Using the spin of an open shell in a 2-RDM bound: 7 electrons in 6 orbitals of the radical N[C]=S

The radical CH₂NS (SMILES N[C]=S). It lies in the xy plane. Bond lengths in Å: C–S 1.60. We keep 7 electrons in 6 localized ROHF/cc-pVDZ orbitals of the doublet, and freeze the other 24. Filled in the mean field: 1 = s(S), 2 = π(C–S), 3 = πz(C–S). Half filled: 4 = π*(C–S). Empty: 5 = outer π(C–S), 6 = outer hybrid(S). Outer orbitals lie beyond the valence shells.

H = Σ h_pq E_pq + ½ Σ (pq|rs)(E_pq E_rs − δ_qr E_ps), where E_pq = a_p†a_q + b_p†b_q, and a and b annihilate up and down electrons. Our bounds are for this finite model, defined by these rounded integrals, with h_pq = h_qp, (pq|rs) = (qp|rs) = (rs|pq) and all others zero. Repulsion integrals under 5 were replaced by their mean field. All energies are in millihartree.
h11 = −3042, h22 = −2625, h33 = −2637, h44 = −2187, h55 = −1498, h66 = −1819, h12 = −40, h14 = −15, h15 = −13, h24 = 137, h25 = 298, h36 = 297, h45 = −52
(11|11) = 562, (11|22) = 399, (11|33) = 414, (11|44) = 294, (11|55) = 327, (11|66) = 429, (22|22) = 417, (22|33) = 380, (22|44) = 359, (22|55) = 350, (22|66) = 378, (33|33) = 427, (33|44) = 324, (33|55) = 323, (33|66) = 407, (44|44) = 465, (44|55) = 377, (44|66) = 305, (55|55) = 350, (55|66) = 315, (66|66) = 424
(12|12) = 58, (13|13) = 65, (14|14) = 29, (15|15) = 25, (16|16) = 34, (23|23) = 20, (24|24) = 94, (25|25) = 42, (26|26) = 29, (34|34) = 9, (35|35) = 6, (36|36) = 63, (45|45) = 63, (46|46) = 15, (56|56) = 10
(11|12) = −8, (11|15) = 13, (11|24) = −93, (11|25) = −78, (11|36) = −64, (11|45) = 44, (22|12) = 14, (22|24) = −25, (22|25) = −51, (22|36) = −43, (22|45) = −7, (33|24) = −28, (33|25) = −46, (33|36) = −59, (44|14) = 9, (44|24) = 86, (44|25) = −58, (44|36) = −41, (44|45) = −74, (55|14) = 8, (55|24) = 29, (55|25) = −46, (55|36) = −40, (55|45) = −33, (66|12) = −12, (66|14) = 13, (66|15) = 16, (66|24) = −52, (66|25) = −48, (66|36) = −68, (66|45) = 15
(12|14) = −39, (12|15) = −31, (12|24) = −6, (12|36) = 35, (13|16) = −17, (13|23) = 5, (13|26) = 34, (13|46) = −25, (13|56) = −13, (14|15) = 21, (14|24) = 8, (14|36) = −27, (15|36) = −18, (16|23) = 16, (16|26) = −9, (16|34) = −12, (16|35) = −5, (16|46) = 8, (16|56) = 11, (23|34) = −5, (23|56) = 6, (24|45) = −57, (25|36) = 19, (25|45) = 10, (26|46) = −18, (26|56) = −7, (46|56) = 6

How cheaply can we narrow the window on the energy E of the lowest doublet, and how much comes from its spin alone? The variational 2-RDM (two-electron reduced density matrix) lower bound, or bootstrap, is a semidefinite program. Its unknowns are the one- and two-body moments (expectation values), and it minimizes ⟨H⟩ under conditions that the true state meets. The moments that it finds, the minimizer, need not be those of any state. They can be taken real, and averaged over spin rotations and the changes of orbitals' signs that leave H unchanged. For an open shell, averaging over rotations makes the program smaller but the bound weaker. We start with the sum rules ⟨N⟩ = 7, ⟨E_pq N⟩ = 7⟨E_pq⟩ and ⟨S²⟩ = ¾, and with ⟨O†O⟩ ≥ 0 for every O that removes two electrons (the P condition), adds two (Q) or moves one (G). Our plan from the start is to take the state with Sz = S in place of the average over rotations. In the first step we compare that with some cheap conditions, and then we set a target for the gap. At each later step we try further conditions, going on to larger ones, up to a limit, if none gains much. We shortlist them by their results, and from that list keep the cheapest that meets the target, or else the cheapest that gains at least half as much as the best.

For orbital 1, say, α1 = a1†a1, β1 = b1†b1, α1′ = 1 − α1, n1 = E11, m1 = 2 − n1, q1 = n1 − 1, S1 is its spin, and z1, s1 and d1 project on zero, single and double occupation. A configuration lists the number of electrons in each orbital. The upper bound comes from a truncated configuration-interaction (CI) trial state, here CISD (up to two electrons moved from 222100), at −11093.460. Its main configurations, with their weights rounded down, are 222100 98.8%, 212110 0.54%, 212200 0.15%, 220102 0.12%, 121201 0.06%, 202120 0.06%. We build several such states with the help of full CI, which is affordable here, and pick one with a small error. Full CI also guides the search, by showing how much is left to gain. Numbers are computed in floating point unless they are called proved. Proved bounds are rounded outwards. Unproved energies and gains can be off by 1 in their last digit, as we round them so that they add up. Working uses the printed numbers, an expectation value given without working uses the unrounded moments, and a 0 may be a small number rounded.

Step 1. P, Q and G give −11097.213, which leaves a gap of 3.753. We show a few of the moments, rounded, in units of 10⁻⁴. We mostly pick ones that differ a lot from the trial state's, or that a test below depends on.
moment | meaning | trial state | minimizer
q4 | excess electrons in π*(C–S) | 21 | 69
m2n5 | holes in π(C–S) times electrons in outer π(C–S) | 84 | 127
n5n6 | electrons in outer π(C–S) times electrons in outer hybrid(S) | 7 | 93
S2·S3 | spin correlation of π(C–S) and πz(C–S) | 0 | 11
S3·S4 | spin correlation of πz(C–S) and π*(C–S) | 0 | 15
S4·S5 | spin correlation of π*(C–S) and outer π(C–S) | −31 | −40
E52 | an electron from π(C–S) to outer π(C–S) | 58 | 84
Against the trial state, the minimizer changes the terms of H that move no electrons by +3.92. Among the others, it saves most on moving an electron from π(C–S) to outer π(C–S) (−1.09), then two electrons from π(C–S) and πz(C–S) to outer π(C–S) and outer hybrid(S) (−1.04), then a pair from πz(C–S) to outer hybrid(S) (−0.88).

In this step we search separately for inequalities that involve the total spin, and reserve up to two numbered tests for them, even if other kinds of test promise more. To find the other numbered tests, we scan thousands of simple inequalities and equations at the minimizer, and pick a few that it breaks, favouring short ones with a large estimated gain. For contrast, we sometimes add one that it meets.

(1) While πz(C–S) holds one electron, the other orbitals have spin 0 or 1, to make ½ in all. Then S3·S = ½(S² + S3² − (S − S3)²) is ¾ or −¼. So S3·S ≤ ¾ s3.
⟨S3·S⟩ = ⟨¾ s3 + S1·S3 + S2·S3 + S3·S4 + S3·S5 + S3·S6⟩ = ¾(47) + (−9) + 11 + 15 + 10 + (−10) ≈ 52
⟨¾ s3 − S3·S⟩ = ¾(47) − 52 = −16.75, which is impossible. The trial state gives 12.3. Mixing in 16.75/29.05 ≈ 58% of the trial state would repair it, so alone it can close at most that much of the gap.

(2) Let T = S3 + S6, the spin of πz(C–S) and outer hybrid(S), and R = S − T. They must couple to spin ½, so T·S = ½(S² + T² − R²) is 0 if T² = 0, and otherwise has these ranges: T² = ¾, −¼ to ¾; T² = 2, −½ to 1. So T² − T·S ≥ 0.
⟨T·R⟩ = ⟨S1·S3 + S2·S3 + S3·S4 + S3·S5 + S1·S6 + S2·S6 + S4·S6 + S5·S6⟩ = −9 + 11 + 15 + 10 + 4 + 4 + 11 + (−3) = 43
With T·S = T² + T·R, ⟨T² − T·S⟩ = ⟨−T·R⟩ = −43, which is impossible. The trial state gives 2.2.

(3) X = α4 + α5 − α2′ takes integer values, so X(X − 1) ≥ 0.
⟨½X(X − 1)⟩ = ⟨α2′ − α2′α4 − α2′α5 + α4α5⟩ = 55 − 43 − 30 + 5 = −13, which is impossible. The trial state gives 3.5. So alone it can close at most 13/16.5 ≈ 79% of the gap.

Erdahl's T2 condition is ⟨O†O + OO†⟩ ≥ 0 for any sum O of products of a creator followed by two annihilators. The three-body terms cancel. Three sets in braces give the orbitals for each of O's three factors. Doublet or quartet limits O to that spin. We can ask that a few orbitals have a positive reduced density matrix, with only the electron numbers and spins that the other orbitals can complete. Its higher moments are new unknowns, shared with any other condition on those orbitals.
A condition's cost is its number of Lagrange multipliers: one for an equation or inequality, and r(r + 1)/2 for each spin block with r rows, which makes 2034 for P, Q and G. Its least eigenvalue is that of its matrix at the current minimizer, in the moments' units, with a row for each distinct product of operators. Its gain is the rise in the bound when we add it and solve again. A density matrix has a row for each allowed state. Higher moments are chosen to make the least eigenvalue as large as possible, even where kept conditions share them.
Instead of averaging over rotations, we can take the member |ψ⟩ of the multiplet with Sz = S. Its up and down moments are then separate unknowns, the sum rules say that N↑ − 4, N↓ − 3 and S₊ = Σ a_p†b_p annihilate it, and each block has one change in Sz instead of one spin.
To search for good orbitals for a type of condition, we estimate the gains of many choices, solve with up to three of the most promising, and list the best. Other candidates may just take the orbitals of a numbered test. In all we solve with 14 conditions, and list 10.
condition | cost | least eigenvalue | gain
(3) alone | 1 | – | 0.403
(1) alone | 1 | – | 0.094
(1) for every choice of orbitals | 6 | – | 0.156
(2) for every choice of orbitals | 15 | – | 0.961
density matrix of {2,4,5} | 104 | −2.0 | 1.500
T2 on {5,6}†{4,6}{2,3,5} | 378 | −23 | 0.887
density matrices of {1,3,6}, {2,4,5}, {3,5,6} and {4,5,6} | 416 | −2.0 | 2.310
quartet T2 on {2,5,6}†{2,4,5,6}{3,4,5,6} | 465 | −29 | 1.580
density matrix of {1,2,4,5} | 846 | −0.78 | 2.331
P, Q and G for Sz = S | 5772 | – | 2.937
Taking Sz = S gains most in this table, but we put a low cap on the others' cost. Adding all of T1 instead, as defined below, would gain 2.658 at a cost of 2695. As planned, we take Sz = S from now on, and the gap falls to 0.816. We set a target of 0.3.

Step 2. The unit is now 10⁻⁵.
moment | meaning | trial state | minimizer
m3n6 | holes in πz(C–S) times electrons in outer hybrid(S) | 647 | 828
n5n6 | electrons in outer π(C–S) times electrons in outer hybrid(S) | 69 | 310
α3 − β3 | spin density of πz(C–S) | −25 | 38
α4 − β4 | spin density of π*(C–S) | 99013 | 98927
E52E63 | electrons from π(C–S) to outer π(C–S) and from πz(C–S) to outer hybrid(S) | −4047 | −4703

T1 is like T2, but for products of three annihilators. The negative eigenvalues of the whole T1 matrix, over spin orbitals, add up to −1306 in those units, with most weight on products of the orbitals 245 (9%), 145 (7%), 336 (7%) and 136 (6%). Those of T2 add up to −6950, led by 5†36 (4%), 6†25 (3%), 3†15 (3%) and 6†36 (3%).

(4) In a doublet, the spins of π(C–S) and outer π(C–S) are correlated equally along every axis, since 3 S2z S5z − S2·S5 has spin 2, which can't couple ½ to ½.
⟨3 S2z S5z − S2·S5⟩ = ⟨−½ α2′α5 + ½ β2′α5 + ½ α2′β5 + a2†b5†b2a5 − ½ β2′β5⟩ = −½(202) + ½(449) + ½(83) + (−74) − ½(228) = −23, which is impossible.

(5) X = α2′ + β3′ − β6 takes integer values, so X(X − 1) ≥ 0.
⟨½X(X − 1)⟩ = ⟨β6 + α2′β3′ − α2′β6 − β3′β6⟩ = 247 + 45 − 80 − 236 = −24, which is impossible. The trial state gives 36.

T2′ extends T2 by letting each of its two squares add its own single annihilators, on any of the same orbitals, to O. Braces limit O to some orbitals. Spin-resolved P, Q and G count only the part of O|ψ⟩ whose spin equals its Sz = M ≥ 0. With O′ = [S₊, O] and O″ = [S₊, O′], its squared norm is ⟨O†O⟩ − ⟨O′†O′⟩/(2M + 2) + ⟨O″†O″⟩/(2(2M + 2)(2M + 3)). The quadrupole sum rules say that all two-body operators of spin 2 have zero expectation in a doublet.
We solve with 15 conditions, and list 10.
condition | cost | least eigenvalue | gain
(5) for every choice of orbitals | 60 | – | 0.014
quadrupole sum rules | 120 | – | 0.098
density matrix of {2,4,5} | 218 | – | 0.121
T1 on {6}{2,3}{1,2,3,4} | 336 | −41 | 0.074
T2′ on {2,5}†{4}{2,5} | 362 | −27 | 0.026
T1 on {1,2,4,5} | 620 | −35 | 0.132
spin-resolved Q | 786 | −78 | 0.086
spin-resolved P | 786 | −32 | 0.006
T2 on {2,4,5}†{2,4}{2,5} | 1020 | −49 | 0.073
spin-resolved G | 3294 | −88 | 0.173
We keep the quadrupole sum rules, and the gap falls to 0.718.

Step 3.
moment | meaning | trial state | minimizer
z1 | s(S) empty | 38 | 57
n5n6 | electrons in outer π(C–S) times electrons in outer hybrid(S) | 69 | 279
α3 − β3 | spin density of πz(C–S) | −25 | 22
α4 − β4 | spin density of π*(C–S) | 99013 | 98943
E52E63 | electrons from π(C–S) to outer π(C–S) and from πz(C–S) to outer hybrid(S) | −4047 | −4605

The negative eigenvalues of T1 add up to −1118, led by 245 (8%), 145 (7%), 125 (7%) and 336 (7%). Those of T2 add up to −5744, led by 6†25 (4%), 5†36 (4%), 3†15 (3%) and 3†25 (3%).

(6) The spin of outer hybrid(S) can couple to s(S) only while that holds one electron, and S1·S6 is −¾ in a singlet and ¼ in a triplet. So S1·S6 ≤ ¼ s1.
⟨¼ s1 − S1·S6⟩ = ¼(99) − 32 = −7.25, which is impossible. The trial state gives 4.4.

(7) This tests the amplitude for moving two electrons from π(C–S) and outer π(C–S) to πz(C–S) and outer hybrid(S) with the T2 operators u = a5†b3b6 and v = a6†b2b6, writing (u,v) for ⟨u†v + vu†⟩.
(u,u) = ⟨β3α5′β6 + β3′α5β6′⟩ = ⟨β6 + β3′α5 − β3′β6 − α5β6⟩ = 244 + 43 − 225 − 81 = −19, which is already impossible
(v,v) = ⟨β2α6′β6 + β2′α6β6′⟩ = ⟨β6 + β2′α6 − β2′β6 − α6β6⟩ = 244 + 79 − 81 − 219 = 23
(u,v) = ⟨−a6†b3†b2a5⟩ = 30
For O = 2u − v, (O,O) = 4(−19) + 23 − 4(30) = −173, which is impossible. The trial state gives 211.

We solve with 24 conditions, and list 12. From a long list like this one we also drop some at random, but never the best of all.
condition | cost | least eigenvalue | gain
(7) with any coefficients | 3 | −35 | 0.027
density matrix of {1,6} | 26 | – | 0.032
(6) for every choice of orbitals | 30 | – | 0.014
T2 on {5,6}†{6}{2,3} | 176 | −35 | 0.033
T1 on {1,2,4,5} | 620 | −31 | 0.128
spin-resolved Q | 786 | −52 | 0.078
spin-resolved P | 786 | −16 | 0.008
T2′ on {2,4,5} | 1896 | −26 | 0.036
T1 on {1,2,5}{1,4,5,6}{2,4,5,6} | 2462 | −42 | 0.184
T1 on {1,2,4,5,6} | 2660 | −44 | 0.212
T2 on {1,5,6}†{3,6}{1,2,3,6} | 2892 | −44 | 0.102
spin-resolved G | 3294 | −60 | 0.132
We keep T1 on {1,2,4,5}, and the gap falls to 0.590.

Step 4.
moment | meaning | trial state | minimizer
d6 | outer hybrid(S) doubly occupied | 191 | 216
m3n6 | holes in πz(C–S) times electrons in outer hybrid(S) | 647 | 777
n5n6 | electrons in outer π(C–S) times electrons in outer hybrid(S) | 69 | 220
α3 − β3 | spin density of πz(C–S) | −25 | 9
α4 − β4 | spin density of π*(C–S) | 99013 | 98977
Against the trial state, the minimizer changes the terms of H that move no electrons by +0.79. Among the others, it saves most on moving two electrons from π(C–S) and πz(C–S) to outer π(C–S) and outer hybrid(S) (−0.16), then a pair from πz(C–S) to outer hybrid(S) (−0.16), then a pair from s(S) to outer π(C–S) (−0.15).

The negative eigenvalues of T1 add up to −823, led by 256 (8%), 336 (8%), 366 (7%) and 156 (7%). Those of T2 add up to −4708, led by 6†36 (3%), 5†36 (3%), 3†15 (3%) and 3†25 (3%).

(8) This tests the amplitude for moving a pair from π(C–S) to πz(C–S) with the T1 operators u = a3b3b6, v = a2b2b6, w = a1b1b6 and x = b2a5b6.
(u,u) = ⟨α3β3β6 + α3′β3′β6′⟩ = ⟨β6 + α3′β3′ − α3′β6 − β3′β6⟩ = 244 + 143 − 149 − 211 = 27
(v,v) = ⟨α2β2β6 + α2′β2′β6′⟩ = ⟨β6 + α2′β2′ − α2′β6 − β2′β6⟩ = 244 + 104 − 63 − 83 = 202
(w,w) = ⟨α1β1β6 + α1′β1′β6′⟩ = ⟨β6 + α1′β1′ − α1′β6 − β1′β6⟩ = 244 + 57 − 46 − 58 = 197
(x,x) = ⟨β2α5β6 + β2′α5′β6′⟩ = ⟨β2′ − β2′α5 − β2′β6 + α5β6⟩ = 753 − 450 − 83 + 65 = 285
(u,v) = ⟨a3†b3†b2a2⟩ = 75
(u,w) = ⟨a3†b3†b1a1⟩ = 50
(u,x) = ⟨−a5†b2†b3a3⟩ = 23
(v,w) = ⟨a2†b2†b1a1⟩ = 58
(v,x) = ⟨a5†a2β2′ − a5†a2β6⟩ = −83 − (−5) = −78
(w,x) = ⟨−a5†b2†b1a1⟩ = −94
For O = 5u − 2v − w − x, (O,O) = 25(27) + 4(202) + 197 + 285 − 20(75) − 10(50) − 10(23) + 4(58) + 4(−78) + 2(−94) = −533, which is impossible. The trial state gives 1084. So alone it can close at most 533/1617 ≈ 33% of the gap.

(9) The spin of s(S) can't pair fully with πz(C–S) and outer π(C–S) at once. They have spin j ≤ 1, and its product with a spin ½ is at least −(j + 1)/2. So S1·(S3 + S5) ≥ −s1.
⟨s1 + S1·S3 + S1·S5⟩ = 94 + (−52) + (−17) = 25, so it holds. The trial state gives 51.

(10) This tests the amplitude for moving two electrons from π(C–S) and outer π(C–S) to πz(C–S) and outer hybrid(S) with the T2 operators u = a6†a2b6, v = a1†b1a2, w = b5†b3b6 and x = a6†a1b6.
(u,u) = ⟨α2α6′β6 + α2′α6β6′⟩ = ⟨β6 + α2′α6 − α2′β6 − α6β6⟩ = 244 + 53 − 63 − 216 = 18
(v,v) = ⟨α1′β1α2 + α1β1′α2′⟩ = ⟨α1′ − α1′β1′ − α1′α2′ + β1′α2′⟩ = 79 − 57 − 7 + 12 = 27
(w,w) = ⟨β3β5′β6 + β3′β5β6′⟩ = ⟨β6 + β3′β5 − β3′β6 − β5β6⟩ = 244 + 41 − 211 − 41 = 33
(x,x) = ⟨α1α6′β6 + α1′α6β6′⟩ = ⟨β6 + α1′α6 − α1′β6 − α6β6⟩ = 244 + 50 − 46 − 216 = 32
(u,v) = ⟨a1†b6†b1a6⟩ = −21
(u,w) = ⟨a6†b3†b5a2⟩ = −36
(u,x) = ⟨−a2†a1α6 + a2†a1β6⟩ = −20 + 29 = 9
(v,w) = 0
(v,x) = 0
(w,x) = ⟨a6†b3†b5a1⟩ = 21
For O = 2u + v + w − x, (O,O) = 4(18) + 27 + 33 + 32 + 4(−21) + 4(−36) − 4(9) + 2(0) − 2(0) − 2(21) = −142, which is impossible. The trial state gives 136. So alone it can close at most 142/278 ≈ 51% of the gap.

We solve with 17 conditions, and list 12.
condition | cost | least eigenvalue | gain
(10) alone | 1 | – | 0.021
(8) alone | 1 | – | 0.007
(9) alone | 1 | – | 0.000
T1 on {6}{1,2,3}{1,2,3,5} | 504 | −30 | 0.027
spin-resolved P | 786 | −12 | 0.005
spin-resolved Q | 786 | −46 | 0.049
T1 on {2,4,6}{2,3,5,6}{2,3,5,6} | 2090 | −33 | 0.060
T1 on {1,2,3,5,6} | 2660 | −36 | 0.075
T1 on {1,2,4,5,6} | 2660 | −28 | 0.084
spin-resolved G | 3294 | −53 | 0.086
T2 on {2,5,6}†{2,3,4}{4,5,6} | 6300 | −26 | 0.032
all of T1 | 8610 | −54 | 0.409
We keep all of T1, and the gap falls to 0.181.

That meets the target. All three spin-resolved conditions and the quadrupole sum rules, in place of our additions, would leave 0.560. Leaving out each addition in turn would lose 0.023, 0.000 and 0.409. So T1 on {1,2,4,5}, the costliest that the target can spare, could now be dropped, which would save 620 and leave a gap of 0.181. For comparison, P, Q and G for Sz = S would leave 0.204 with all of T1 at a cost of 8610, or 0.063 with all of T2′ at a cost of 109632.

For the conditions that we kept, the Lagrange multipliers write H as a constant plus terms with nonnegative expectation values (a sum-of-squares certificate, too long to print). Rounding them and the trial state, checking in exact arithmetic and rounding the result outwards proves −11093.642 ≤ E ≤ −11093.459.
Evaluating the certificate in the trial state shows where the remaining gap is, rounded so as to add up: 0.006 in P, 0.029 in Q, 0.063 in G and 0.083 in all of T1. The other conditions have under 0.001 each. Full CI gives −11093.522, so 0.062 of the gap is the trial state's own error.